Contact forces on a line: energy bounds for AAAABC with masses 3 : 1 : 2

Particles on a continuous line, at zero total momentum, have H = Σpᵢ²/2mᵢ − Σgᵢⱼ δ(xᵢ − xⱼ), with ħ = 1, masses m_A = 3, m_B = 1 and m_C = 2, and couplings g_AA = 1, g_AB = 2, g_AC = 1 and g_BC = 2. Like particles are bosons. Bound the bottom E of the spectrum of AAAABC, and test its stability.

Bounds given as decimals are rounded outwards (lower ones down, upper ones up), and decimal values of ε down. Percentages come from the printed numbers.

Pairs. If the kinetic energy is shared out as Σaᵢⱼpᵢⱼ², with pᵢⱼ conjugate to xᵢ − xⱼ, each attractive pair contributes at least −g²/4a. With μ the reduced mass, the naive a = 1/(10μ) drops the pairs' overall motion, and Hall and Post's a = (mᵢ + mⱼ)/(2μΣm) does not. Their optimized version also mixes spectators' momenta into each pᵢⱼ (particles are numbered alphabetically). Percentages are gaps to the best upper bound, relative to its size.
The attractive pairs AA, AB, AC and BC get a = (1/15, 2/15, 1/12, 3/20) and E ≥ 6 × (−15/4) + 4 × (−15/2) + 4 × (−3) − 20/3 = −427/6 (113%), or a = (2/15, 8/45, 5/36, 3/20) and E ≥ 6 × (−15/8) + 4 × (−45/8) + 4 × (−9/5) − 20/3 = −2857/60 (42%). With p₁₂ = (p₁ − p₂)/2, p₁₅ = (p₁ − p₅)/2 + (1/10)(p₂ + p₃ + p₄ + p₆), p₁₆ = (p₁ − p₆)/2 + (1/10)(p₂ + p₃ + p₄ + p₅) and p₅₆ = (p₅ − p₆)/2, the shares can be a = (0.10937, 0.24414, 0.11393, 0.23437), rounded down, and E ≥ −43.15 (29%).

Orderings. Cut space into the orderings of the particles, and split each contact's g into shares y and y′ for the two orderings that meet there. In one ordering, give the particles numbers u that step up by y from left to right. Completing the squares |∂ᵢΨ + 2mᵢuᵢΨ|², with Σmu shifted to 0, absorbs those shares and leaves the energy ε = −2[Σmu² − (Σmu)²/Σm], so E ≥ min ε. One choice is y = g/2. Another is Barta's, 2mᵢuᵢ = −∂ᵢ ln ψ for ψ = exp(−Σκᵢⱼ|xᵢ − xⱼ|) with κ = μg, and then ε is ψ's local energy. Mirror images are counted together.
Here κ = 3/2 (AA), 3/2 (AB), 6/5 (AC) and 4/3 (BC).
ordering | ε for y = g/2 | 2mu from ψ | its ε
AAAABC | −553/15 | −36/5, −21/5, −6/5, 9/5, 14/3, 92/15 | −2449/75
AAAACB | −313/15 | −36/5, −21/5, −6/5, 9/5, 52/15, 22/3 | −3169/75
AAABAC | −51 | −36/5, −21/5, −6/5, 5/3, 24/5, 92/15 | −1984/75
AAABCA | −817/15 | −36/5, −21/5, −6/5, 5/3, 56/15, 36/5 | −76/3
AAACAB | −111/5 | −36/5, −21/5, −6/5, 16/15, 21/5, 22/3 | −629/15
AAACBA | −697/15 | −36/5, −21/5, −6/5, 16/15, 13/3, 36/5 | −452/15
AABAAC | −793/15 | −36/5, −21/5, −4/3, 9/5, 24/5, 92/15 | −1969/75
AABACA | −279/5 | −36/5, −21/5, −4/3, 9/5, 56/15, 36/5 | −377/15
AABCAA | −173/3 | −36/5, −21/5, −4/3, 4/3, 21/5, 36/5 | −1837/75
AACAAB | −337/15 | −36/5, −21/5, −4/3, 6/5, 21/5, 22/3 | −3157/75
AACABA | −231/5 | −36/5, −21/5, −4/3, 6/5, 13/3, 36/5 | −2272/75
ABAAAC | −637/15 | −36/5, −13/3, −6/5, 9/5, 24/5, 92/15 | −2404/75
ABAACA | −673/15 | −36/5, −13/3, −6/5, 9/5, 56/15, 36/5 | −464/15
ACAAAB | −65/3 | −36/5, −56/15, −9/5, 6/5, 21/5, 22/3 | −641/15
BAAAAC | −99/5 | −22/3, −21/5, −6/5, 9/5, 24/5, 92/15 | −3289/75
Halving is limited by AABCAA, where u = (0, 1/2, 3/2, 5/2, 3, 7/2) and E ≥ −2[317/4 − (55/2)²/15] = −173/3 (72%). Barta's choice is limited by BAAAAC, and gives E ≥ −3289/75 (31%).

Best shares. Maximizing min ε, with y + y′ ≥ g at each contact, is a convex problem, whose solution is rounded here. The last column compares its multipliers with the orderings' probabilities in the best one-term trial state, each rounded so that they add up to 1.
ordering | y | ε | probability
AAAABC | 0.5, 0.5, 0.5, 1.729, −0.213 | −33.78 | 0.074 / 0.074
AAAACB | 0.5, 0.5, 0.5, 0.54, 2.213 | −33.77 | 0.086 / 0.076
AAABAC | 0.5, 0.5, 1.057, 0.271, 0.687 | −33.78 | 0.064 / 0.068
AAABCA | 0.5, 0.5, 1.061, 0.388, 0.313 | −33.78 | 0.050 / 0.056
AAACAB | 0.5, 0.5, 0.479, 0.46, 2.293 | −33.77 | 0.078 / 0.069
AAACBA | 0.5, 0.5, 0.453, 1.612, −0.293 | −33.78 | 0.052 / 0.056
AABAAC | 0.5, 0.386, 0.943, 0.5, 0.68 | −33.79 | 0.063 / 0.068
AABACA | 0.5, 0.386, 0.939, 0.62, 0.32 | −33.78 | 0.050 / 0.056
AABCAA | 0.5, 0.386, 1, 0.38, 0.5 | −33.79 | 0.047 / 0.051
AACAAB | 0.5, 0.415, 0.521, 0.5, 2.291 | −33.81 | 0.077 / 0.069
AACABA | 0.5, 0.395, 0.547, 1.614, −0.291 | −33.77 | 0.052 / 0.056
ABAAAC | −0.285, 1.614, 0.5, 0.5, 0.668 | −33.78 | 0.069 / 0.074
ABAACA | −0.288, 1.614, 0.5, 0.605, 0.332 | −33.75 | 0.055 / 0.061
ACAAAB | 0.348, 0.585, 0.5, 0.5, 2.288 | −33.77 | 0.081 / 0.075
BAAAAC | 2.285, 0.5, 0.5, 0.5, 0.652 | −33.78 | 0.102 / 0.091
So E ≥ −33.81, and with six decimals in y, E ≥ −33.78 (0.93%, 0.1 s).

Upper bounds. The state exp(−Σ c × gap between neighbours) is continuous if each rate c depends only on the two groups that the gap separates, and an ordering then has weight Π1/c, as does its mirror image.
Barta's ψ has c = 36/5 (A|AAABC), 22/3 (B|AAAAC), 92/15 (C|AAAAB), 57/5 (AA|AABC), 173/15 (AB|AAAC), 164/15 (AC|AAAB), 54/5 (BC|AAAA), 63/5 (AAA|ABC) and 191/15 (AAB|AAC), and the weighted mean of its ε gives E ≤ −32.97. Rates (7.8, 6.3, 6.4, 12, 11, 11, 10, 13, 13) give −33.28, and a sum of six such terms gives −33.47 (12 s).

Result. The same method bounds the fragments, whose energies are the break-up thresholds. For the whole cluster, −33.78 ≤ E ≤ −33.47. The thresholds obey E(AAAAB) ≥ −21.55, E(AAABC) ≥ −20.11, E(AAAAC) ≥ −13.79 and E(AAAB) + E(AC) ≥ −12.16, and the rest are no lower than the last, so AAAABC is stable by at least 11.